Completing the square for a Coulomb potential with a 1/r³ core in two dimensions

(a) A particle in two dimensions has H = −∇² + V with V = 9/r³ − 4/r (ħ²/2m = 1). E₀ is its lowest energy. Bound E₀ from below by factorizing H, and from above by a trial state.
(b) As in (a), with V = 9/r³ − 8/r.
(c) As in (a), with V = 9/r³ − 60/r.

Bounds are rounded outwards (lower ones down, upper ones up). Gaps, and the percentages by which bounds miss, come from the rounded numbers as printed.

(a) The ground state has no node, so work among radial states. Here ∇²ψ = ψ″ + ψ′/r, with weight r.

For real W(r), integrating ‖ψ′ + Wψ‖² by parts gives H = A†A + U, with A = d/dr + W and U = V + div W − W², where div W = W′ + W/r (it is enough to treat ψ that vanish near r = 0). As A†A ≥ 0, E₀ ≥ inf U, and a number lies under U if the difference can be written with no negative term.

With W = a, U = −a² + (a − 4)/r + 9/r³, and inf U is largest near a = 0.188. For W = 1/4,
  div W = 1/(4r) and W² = 1/16
  U = −1/16 − 15/(4r) + 9/r³
  r³(U + 1) = 15r³/16 − 15r²/4 + 9 = (r − 8/3)²(15r/16 + 5/4) + 1/9 ≥ 0
so E₀ ≥ −1.

With W = b + a/r, U = −b² + (−2ab + b − 4)/r − a²/r² + 9/r³, and inf U is largest near a = −2.48 and b = 0.847. For W = 5/6 − 5/(2r),
  div W = 5/(6r) and W² = 25/36 − 25/(6r) + 25/(4r²)
  U = −25/36 + 1/r − 25/(4r²) + 9/r³
  r³(U + 29/40) = 11r³/360 + r² − 25r/4 + 9 = (r − 3)²(11r/360 + 13/160) + (529/480)(r − 63/23)² ≥ 0
so E₀ ≥ −29/40 = −0.725.

Upper bound. The mean energy of any trial state is at least E₀. Take ψ = φ = r^(16/5) e^(−r), so that ψ′/φ = 16/(5r) − 1. Averaging over the normalized φ², ⟨rⁿ⁺¹⟩/⟨rⁿ⟩ = (5n + 42)/10, so ⟨1/r³⟩ = 125/3996, ⟨1/r²⟩ = 25/296 and ⟨1/r⟩ = 10/37. Then
  kinetic = ⟨1 − 32/(5r) + 256/(25r²)⟩ = 1 − 64/37 + 32/37 = 5/37
  potential = ⟨−4/r + 9/r³⟩ = −40/37 + 125/444 = −355/444
and E₀ ≤ 5/37 − 355/444 = −295/444 < −0.6644.

So −0.7250 ≤ E₀ ≤ −0.6644, a gap of 17% of the zero-point energy (0.360). Numerically (uncertified) E₀ ≈ −0.66622. On the same scale the lower bounds −1.0000 and −0.7250 miss it by 93% and 16%, and the upper by 0.51%. In the numerical state, and for the last W, ⟨A†A⟩ makes up 14% of E₀ + 29/40 and ⟨U + 29/40⟩ the other 86%.

(b) With W = a, U = −a² + (a − 8)/r + 9/r³, and inf U is largest near a = 0.268. For W = 1/2,
  div W = 1/(2r) and W² = 1/4
  U = −1/4 − 15/(2r) + 9/r³
  r³(U + 35/12) = 8r³/3 − 15r²/2 + 9 = (r − 15/8)²(8r/3 + 5/2) + 27/128 ≥ 0
so E₀ ≥ −35/12 > −2.9167.

With W = b + a/r, U = −b² + (−2ab + b − 8)/r − a²/r² + 9/r³, and inf U is largest near a = −2.98 and b = 1.46. For W = 23/16 − 23/(8r),
  div W = 23/(16r) and W² = 529/256 − 529/(64r) + 529/(64r²)
  U = −529/256 + 109/(64r) − 529/(64r²) + 9/r³
  r³(U + 13/6) = 77r³/768 + 109r²/64 − 529r/64 + 9 = (r − 2)²(77r/768 + 23/12) + (3/16)(r − 8/3)² ≥ 0
so E₀ ≥ −13/6 > −2.1667.

Upper bound. Take ψ = φ = r⁴ e^(−9r/5), so that ψ′/φ = 4/r − 9/5. Averaging over the normalized φ², ⟨rⁿ⁺¹⟩/⟨rⁿ⟩ = 5(n + 10)/18, so ⟨1/r³⟩ = 81/875, ⟨1/r²⟩ = 9/50 and ⟨1/r⟩ = 2/5. Then
  kinetic = ⟨81/25 − 72/(5r) + 16/r²⟩ = 81/25 − 144/25 + 72/25 = 9/25
  potential = ⟨−8/r + 9/r³⟩ = −16/5 + 729/875 = −2071/875
and E₀ ≤ 9/25 − 2071/875 = −1756/875 < −2.0068.

So −2.1667 ≤ E₀ ≤ −2.0068, a gap of 18% of the zero-point energy (0.893). Numerically (uncertified) E₀ ≈ −2.01002. On the same scale the lower bounds −2.9167 and −2.1667 miss it by 102% and 18%, and the upper by 0.36%. In the numerical state, and for the last W, ⟨A†A⟩ makes up 19% of E₀ + 13/6 and ⟨U + 13/6⟩ the other 81%.

(c) With W = a, U = −a² + (a − 60)/r + 9/r³, and inf U is largest near a = 0.741. For W = 1,
  div W = 1/r and W² = 1
  U = −1 − 59/r + 9/r³
  r³(U + 119/2) = 117r³/2 − 59r² + 9 = (r − 2/3)²(117r/2 + 18) + (r − 1)² ≥ 0
so E₀ ≥ −119/2 = −59.5.

With W = b + a/r, U = −b² + (−2ab + b − 60)/r − a²/r² + 9/r³, and inf U is largest near a = −5.02 and b = 7.03. For W = 7 − 5/r,
  div W = 7/r and W² = 49 − 70/r + 25/r²
  U = −49 + 17/r − 25/r² + 9/r³
  r³(U + 199/4) = 3r³/4 + 17r² − 25r + 9 = (r − 2/3)²(3r/4 + 14) + 4(r − 5/6)² ≥ 0
so E₀ ≥ −199/4 = −49.75.

Upper bound. Take ψ = φ = r^(13/2) e^(−17r/2), so that ψ′/φ = 13/(2r) − 17/2. Averaging over the normalized φ², ⟨rⁿ⁺¹⟩/⟨rⁿ⟩ = (n + 15)/17, so ⟨1/r³⟩ = 4913/2184, ⟨1/r²⟩ = 289/182 and ⟨1/r⟩ = 17/14. Then
  kinetic = ⟨289/4 − 221/(2r) + 169/(4r²)⟩ = 289/4 − 3757/28 + 3757/56 = 289/56
  potential = ⟨−60/r + 9/r³⟩ = −510/7 + 14739/728 = −38301/728
and E₀ ≤ 289/56 − 38301/728 = −4318/91 < −47.45.

So −49.75 ≤ E₀ ≤ −47.45, a gap of 19% of the zero-point energy (12.1). Numerically (uncertified) E₀ ≈ −47.489. On the same scale the lower bounds −59.50 and −49.75 miss it by 99% and 19%, and the upper by 0.32%. In the numerical state, and for the last W, ⟨A†A⟩ makes up 13% of E₀ + 199/4 and ⟨U + 199/4⟩ the other 87%.